An electron and a repulsive charge in a hard sphere with a cubic field

In atomic units and without spin, H = ½p² + 1/r − 40(x⁴ + y⁴ + z⁴ − 3x²y² − 3y²z² − 3z²x²) in the continuum ball r < 1, with ψ = 0 at its wall. Enclose E, the lowest level with L_z ≡ 1 mod 4 and even parity in z. Levels are counted within that sector.

Bounds are rounded outwards (lower ones and floors down, upper ones up). Gaps come from the printed numbers.

Split off U = −40(x⁴ + y⁴ + z⁴ − 3x²y² − 3y²z² − 3z²x²), which is at least −40 in the ball. The rest separates, and local energies bound its first levels:
level | orbital (m) | at least | with U = −40
1 | 2p (1) | 11.92 | −28.08
2 | 4f (−3) | 25.92 | −14.08
3 | 4f (1) | 25.92 | −14.08
4 | 3p (1) | 32.17 | −7.83
5 | 6h (−3) | 45.15 | 5.15
6 | 6h (1) | 45.15 | 5.15
7 | 6h (5) | 45.15 | 5.15
8 | 5f (−3) | 56.11 | 16.11
9 | 5f (1) | 56.11 | 16.11
10 | 4p (1) | 62.11 | 22.11
11 | 8k (−7) | 69.26 | 29.26

Try f = r(1 − r)Y(1, 1), where Y(ℓ, m) are normalized spherical harmonics with Condon–Shortley signs.
  (x⁴ + y⁴ + z⁴ − 3x²y² − 3y²z² − 3z²x²)Y(1, 1) = r⁴[−(√14/21)Y(3, 1) − (√210/63)Y(3, −3) + (5√462/462)Y(5, 5) + (√55/33)Y(5, 1) + (√2310/1386)Y(5, −3)], and ⟨r⁴⟩ = 7/33.
With ⟨½p²⟩ = 21/2 and ⟨1/r⟩ = 7/4, E ≤ 10.5 + 1.75 ≤ 12.25, and the variance is 51.88. Temple's bound E ≥ ⟨H⟩ − variance/(ρ − ⟨H⟩) needs a floor ρ under level 2 but above ⟨H⟩, and −14.08 is too low.

To raise it, replace U by sU − 40(1 − s), so that every level rises with s. A floor ρ for one level then stays valid at larger s. There, each negative root of (H − ρ)v = μ(H − ρ)²v in a basis gives a floor ρ + 1/μ for one of the levels below (Lehmann). With 168 polynomials, and each s chosen beforehand from their Ritz values:
s | floor used | new floors, from level 1 | seconds, given the matrices
0.15 | 29.26 for level 11 | −22.10, −8.40, −7.99, −1.84, 10.74, 10.93, 11.54, 21.84, 22.18, 28.13 | 0.01
0.25 | 28.13 for level 10 | −18.13, −4.65, −3.94, 2.15, 14.46, 14.77, 15.79, 25.63, 26.21 | 0.009
0.45 | 25.63 for level 8 | −10.25, 2.79, 4.12, 10.10, 21.89, 22.43, 24.26 | 0.008
0.7 | 21.89 for level 5 | −0.52, 11.98, 14.13, 19.96 | 0.008
0.8 | 19.96 for level 4 | 3.33, 15.63, 18.11 | 0.008
0.85 | 18.11 for level 3 | 5.25, 17.45 | 0.007
With ρ = 17.45 as the floor for level 2, the single function f gives about 12.250 − 51.88/5.2, so E ≥ 2.2. Three orthogonal functions, each normalized, do better:
function | row of H | row of H² | coefficient
r(1 − r)Y(1, 1) | 12.250, 1.894, 2.445 | 201.94, 85.53, 110.42 | 10
r³(1 − r)Y(3, 1) | 1.894, 28.435, −1.702 | 85.53, 1217.96, −100.47 | −1
r³(1 − r)Y(3, −3) | 2.445, −1.702, 27.556 | 110.42, −100.47, 1166.08 | −1
That mixture has ⟨H⟩ ≈ 1190.807/102 ≈ 11.675, ⟨H²⟩ ≈ 18458.1/102 ≈ 180.96 and variance 44.7, so 3.9 ≤ E ≤ 11.7.

Lehmann's lower bound is Temple's for the best mixture. Here it and Ritz's upper bound use polynomials in r, x, y and z that vanish at the wall, and Δ ≈ 11.9 is the distance to level 2.
degree | functions | Lehmann from 17.45 | Ritz | gap/Δ | seconds, given the matrices
2 | 1 | 2.2 | 12.3 | 0.85 | 0.003
3 | 2 | 7.7 | 12.1 | 0.37 | 0.003
4 | 5 | 9.0 | 11.4 | 0.20 | 0.003
5 | 8 | 9.3 | 11.4 | 0.18 | 0.003
6 | 14 | 9.9 | 11.1 | 0.10 | 0.003
8 | 30 | 10.81 | 10.96 | 0.013 | 0.004
10 | 55 | 10.917 | 10.952 | 0.0029 | 0.005
12 | 91 | 10.9488 | 10.9509 | 1.8e-4 | 0.007
15 | 168 | 10.950789 | 10.950811 | 1.8e-6 | 0.02
The first floor, −14.08, is below E itself.

The best function has ⟨x⁴ + y⁴ + z⁴ − 3x²y² − 3y²z² − 3z²x²⟩ ≈ 0.0559 (f has 0), and its largest weights are 0.9372 on Y(1, 1), 0.0311 on Y(3, −3), 0.0187 on Y(3, 1), 0.0066 on Y(5, 5) and 0.0046 on Y(5, 1) (uncertified).

Scaling the applied field:
factor | steps in s | level 2's floor before | after | lower | upper
0.1 | 1 | 21.92 | 25.71 | 11.9186 | 11.9187
0.3 | 1 | 13.92 | 25.22 | 11.8529 | 11.8530
0.7 | 4 | −2.08 | 23.98 | 11.4865 | 11.4866
1 | 6 | −14.08 | 17.45 | 10.9507 | 10.9509
At factor 1.3 no bound was found.